Bazley's projection for a perturbed oscillator in three dimensions

(a) A particle in three dimensions has H = −∇² + V with V = V₀ + P, V₀ = r²/4 and P = 6/(r⁴ + 4) (ħ²/2m = 1). E₀ is its lowest energy. Bound E₀ from below using only matrix elements of 1/P.
(b) As in (a), with P = 12/(r⁴ + 4).

Bounds are rounded outwards (lower ones down, upper ones up). Gaps and percentages come from the rounded numbers as printed.

(a) The ground state has no node, so work among radial states. Here ∇²ψ = ψ″ + 2ψ′/r, with weight r².

With V₀ alone the levels are eₙ = (1/2)(4n + 3), so E₀ ≥ 3/2. As P > 0, Cauchy–Schwarz gives P ≥ Σ|φᵢ⟩(M⁻¹)ᵢⱼ⟨φⱼ| over the first few eigenfunctions, with Mᵢⱼ = (φᵢ, φⱼ/P). This leaves all other levels unmoved. Here 1/P = r⁴/6 + 2/3. In units of ‖φ₀‖², integrals are averages over e^(−r²/2), with ⟨rⁿ⁺²⟩/⟨rⁿ⟩ = n + 3.

Start with φ₀ = e^(−r²/4):
  M₀₀ = ⟨2/3 + r⁴/6⟩ = 2/3 + 5/2 = 19/6
The lowest level moves to 3/2 + 6/19 = 69/38, which is under e₁ = 7/2 and so bounds E₀.

Add φ₁ = (1 − r²/3)e^(−r²/4), of energy 7/2 and squared norm 2/3:
  M₀₁ = ⟨2/3 − 2r²/9 + r⁴/6 − r⁶/18⟩ = 2/3 − 2/3 + 5/2 − 35/6 = −10/3
  M₁₁ = ⟨2/3 − 4r²/9 + 13r⁴/54 − r⁶/9 + r⁸/54⟩ = 2/3 − 4/3 + 65/18 − 35/3 + 35/2 = 79/9
On this span the operator is diag(e) + M⁻¹diag(‖φ‖²) = [[3651/1802, 120/901], [180/901, 6535/1802]]. Its characteristic equation 3604E² − 20372E + 26385 = 0 has no root below 2.009, which is under e₂ = 11/2 and so bounds E₀.

Upper bound. Take ψ = (4 + r⁴)φ with φ = e^(−r²/2), where the prefactor cancels the denominator of P. Averaging over the normalized φ², ⟨rⁿ⁺²⟩/⟨rⁿ⟩ = (n + 3)/2, so ⟨r²⟩ = 3/2, ⟨r⁴⟩ = 15/4, ⟨r⁶⟩ = 105/8, ⟨r⁸⟩ = 945/16 and ⟨r¹⁰⟩ = 10395/32. Then
  norm = ⟨r⁸ + 8r⁴ + 16⟩ = 945/16 + 30 + 16 = 1681/16
  kinetic = ⟨r¹⁰ − 8r⁸ + 24r⁶ − 32r⁴ + 16r²⟩ = 10395/32 − 945/2 + 315 − 120 + 24 = 2283/32
  potential = ⟨r¹⁰/4 + 2r⁶ + 6r⁴ + 4r² + 24⟩ = 10395/128 + 105/4 + 45/2 + 6 + 24 = 20475/128
and E₀ ≤ (2283/32 + 20475/128)/(1681/16) = 29607/13448 < 2.202.

So 2.009 ≤ E₀ ≤ 2.202, a gap of 32% of the shift that P causes (0.609). Numerically (uncertified) E₀ ≈ 2.1091. On the same scale the lower bounds 1.500, 1.815 and 2.009 miss it by 100%, 48% and 16%, and the upper by 15%.

(b) With V₀ alone the levels are eₙ = (1/2)(4n + 3), so E₀ ≥ 3/2. Here 1/P = r⁴/12 + 1/3.

Start with φ₀ = e^(−r²/4):
  M₀₀ = ⟨1/3 + r⁴/12⟩ = 1/3 + 5/4 = 19/12
The lowest level moves to 3/2 + 12/19 = 81/38, which is under e₁ = 7/2 and so bounds E₀.

Add φ₁ = (1 − r²/3)e^(−r²/4), of energy 7/2 and squared norm 2/3:
  M₀₁ = ⟨1/3 − r²/9 + r⁴/12 − r⁶/36⟩ = 1/3 − 1/3 + 5/4 − 35/12 = −5/3
  M₁₁ = ⟨1/3 − 2r²/9 + 13r⁴/108 − r⁶/18 + r⁸/108⟩ = 1/3 − 2/3 + 65/36 − 35/6 + 35/4 = 79/18
On this span the operator is diag(e) + M⁻¹diag(‖φ‖²) = [[4599/1802, 240/901], [360/901, 6763/1802]]. Its characteristic equation 3604E² − 22724E + 34137 = 0 has no root below 2.469, which is under e₂ = 11/2 and so bounds E₀.

Upper bound. Take ψ = (4 + r⁴)φ with φ = e^(−5r²/12), where the prefactor cancels the denominator of P. Averaging over the normalized φ², ⟨rⁿ⁺²⟩/⟨rⁿ⟩ = 3(n + 3)/5, so ⟨r²⟩ = 9/5, ⟨r⁴⟩ = 27/5, ⟨r⁶⟩ = 567/25, ⟨r⁸⟩ = 15309/125 and ⟨r¹⁰⟩ = 505197/625. Then
  norm = ⟨r⁸ + 8r⁴ + 16⟩ = 15309/125 + 216/5 + 16 = 22709/125
  kinetic = ⟨25r¹⁰/36 − 20r⁸/3 + 194r⁶/9 − 80r⁴/3 + 100r²/9⟩ = 56133/100 − 20412/25 + 12222/25 − 144 + 20 = 10973/100
  potential = ⟨r¹⁰/4 + 2r⁶ + 12r⁴ + 4r² + 48⟩ = 505197/2500 + 1134/25 + 324/5 + 36/5 + 48 = 918597/2500
and E₀ ≤ (10973/100 + 918597/2500)/(22709/125) < 2.627.

So 2.469 ≤ E₀ ≤ 2.627, a gap of 15% of the shift that P causes (1.06). Numerically (uncertified) E₀ ≈ 2.5575. On the same scale the lower bounds 1.500, 2.131 and 2.469 miss it by 100%, 40% and 8.3%, and the upper by 6.6%.